Local-energy lower bounds in the Pᵉ sector of charges −3, −2, +4 with masses 1, 3, 1

Particles 1, 2 and 3 have charges −3, −2, +4 and masses 1, 3, 1, and move in continuous space. With ħ = 1,
H = p₁²/2 + p₂²/6 + p₃²/2 − 12/r₁ − 8/r₂ + 6/r₁₂,
where r₁ and r₂ are measured from particle 3 and p₃ = −p₁ − p₂.
The Pᵉ sector has L = 1 and even parity. It has no s orbitals, so its continuum starts at E∞ = −9, the 2p energy of the pair (1, 3), whose reduced mass is 0.5. Bound the bottom E₁ of its spectrum from below without knowing any higher level, with gaps relative to the binding energy B = E∞ − E₁.

Bounds and the final range are rounded outwards (lower ends down, upper ends up). Gaps come from the printed numbers.

Barta's inequality. Every function of the sector with L_z = 1 is A times a function of r₁, r₂, r₁₂, with wⱼ = xⱼ + iyⱼ and A = w₁z₂ − z₁w₂. Take φ = N exp(−S) with N = A, which needn't be normalizable. Writing ψ = φf gives ⟨H⟩ = ∫ |φ|² Σᵢ|∇ᵢf|²/(2mᵢ) + ⟨Hφ/φ⟩, so E₁ is at least the infimum of the local energy Hφ/φ = V + Σᵢ(ΔᵢS − |∇ᵢS|² + 2∇ᵢS·∇ᵢN/N)/(2mᵢ), as the kinetic energy annihilates N. The poles of the potential V cancel if S's slope in each distance is exactly that pair's reduced mass times its attraction, divided by 1 plus the order of N's zero where that pair meets, here 0.5 × 12/2, 0.75 × 8/2 and −0.75 × 6/2. That gives S₀ = 3r₁ + 3r₂ − 2.25r₁₂ and, with θᵢ the angle at particle i,
Hφ/φ = −18.375 + 6.75 cos θ₁ + 2.25 cos θ₂ − 9 cos θ₃.
This is least on a straight line, since a stationary triangle would need all three cosines' coefficients to share a strict sign. With particle 1, 2 or 3 in the middle it is −31.875, −22.875 or −0.375, so E₁ ≥ −31.875. Dropping the repulsion and p₃² gives −42, which is worse. From above, 126 Hylleraas terms give E₁ ≤ −10.1281, which sets the scale B ≈ 1.128.

Cubic corrections. Take S = S₀ + P/(ℓ² + r₁² + r₂²) with ℓ = 1, where the cubic P leaves those slopes unchanged wherever two particles meet. Hφ/φ is concave in P, so the best P solves a convex problem. Its terms were dropped one at a time, always the one least missed on a sample of triangles. The table admits them in the reverse order, and gives the best bound so far:
term added | E₁ ≥ | gap/B
r₁₂² | −31.875 | 19
r₂(r₁² − r₁₂²) | −24.4 | 13
r₁³ | −21.9 | 10
r₁(r₂² − r₁₂²) | −21.8 | 10
[r₁r₂(r₁ + r₂ − r₁₂) + r₁₂(r₁² + r₂²)/2] | −21.3 | 9.9
r₁₂³ | −20.5 | 9.2
r₂³ | −16.43 | 5.6
r₁² | −15.23 | 4.5
r₂² | −14.84 | 4.2
r₁₂(r₁² − r₂²) | −14.84 | 4.2
With all the terms, ℓ = 0.5 gives −15.37, ℓ = 3 gives −19.53 and ℓ = 8 gives −26.3.

Certificates. Clearing denominators turns Hφ/φ − E into a polynomial of degree 11, and its Bernstein coefficients are checked to be nonnegative on boxes of size and shape that cover all triangles, however large. With P's coefficients rounded, which can cost a little,
P = 1.7r₁₂² − 1.4r₂(r₁² − r₁₂²) proves E₁ ≥ −24.6;
P = 2.4r₁₂² − 2.8r₁³ − 2.6r₂³ − 2.5r₁₂³ − 3.1r₁(r₂² − r₁₂²) − 3.7r₂(r₁² − r₁₂²) + 4.2[r₁r₂(r₁ + r₂ − r₁₂) + r₁₂(r₁² + r₂²)/2] proves E₁ ≥ −16.69;
P = 1.47r₁² + 1.61r₂² + 1.7r₁₂² − 2.75r₁³ − 2.52r₂³ − 1.99r₁₂³ − 2.85r₁(r₂² − r₁₂²) − 3.13r₂(r₁² − r₁₂²) + 3.42[r₁r₂(r₁ + r₂ − r₁₂) + r₁₂(r₁² + r₂²)/2] proves E₁ ≥ −14.91. On a few triangles, the local energy of S₀ compares as follows with that for the last P, whose three parts use the unrounded slopes:
r₁, r₂, r₁₂ | Hφ/φ for S₀ | S's three slopes | V | terms linear in S | quadratic term | Hφ/φ
0.3, 1.5, 1.8 | −0.4 | 3.42, 1.56, 0.510 | −42.00 | 48.06 | −10.15 | −4.09
0.6, 0.3, 0.3 | −22.9 | 2.40, 3.26, −0.715 | −26.7 | 37.8 | −20.1 | −9.0
0.6, 0.9, 1.2 | −9.5 | 2.73, 2.39, 0.746 | −23.9 | 21.9 | −11.9 | −13.9
0.6, 3, 3 | −16.4 | 3.12, 0.388, 0.928 | −20.67 | 20.79 | −10.95 | −10.83
0.9, 1.2, 1.5 | −12.5 | 2.04, 1.72, 1.07 | −16.0 | 10.5 | −8.7 | −14.2
1.2, 1.5, 0.3 | −31.9 | 2.19, 1.67, −1.08 | 4.667 | 1.917 | −12.845 | −6.261
1.5, 0.6, 1.2 | −18.7 | 0.453, 3.08, 0.973 | −16.33 | 15.68 | −8.15 | −8.80
1.8, 2.4, 3 | −12.5 | 1.64, 1.11, 1.04 | −8.00 | 3.33 | −5.56 | −10.23

What holds the cubic bound down at ℓ = 1. The dual optimum (uncertified) is a distribution over the triangles where Hφ/φ is least. Each row merges nearby triangles and shows the heaviest:
weight | r₁, r₂, r₁₂
60% | 0.79, 0.98, 1.36
17% | 0.400, 0.400, ≈ 0 (flat)
12% | infinitely large, as 1.00 : 1.00 : ≈ 0 (flat)
6% | infinitely large, as ≈ 0 : 1.00 : 1.00 (flat)
4% | 0.900, ≈ 0, 0.900 (flat)
1% | ≈ 0, 0.983, 0.983 (flat)
< 1% | all others

Higher degrees. Take S = S₀ + P/(ℓ² + r₁² + r₂²)ⁿ, with P of degree 2n + 1 and ℓ from a coarse scan:
n | coefficients | ℓ | E₁ ≥ | gap/B | seconds
1 | 10 | 1 | −14.84 | 4.2 | 0.7
2 | 40 | 1 | −10.58 | 0.40 | 4
3 | 98 | 1 | −10.178 | 0.044 | 30
So −10.178 ≤ E₁ ≤ −10.1281. The binding energy lies between 1.1281 and 1.1780.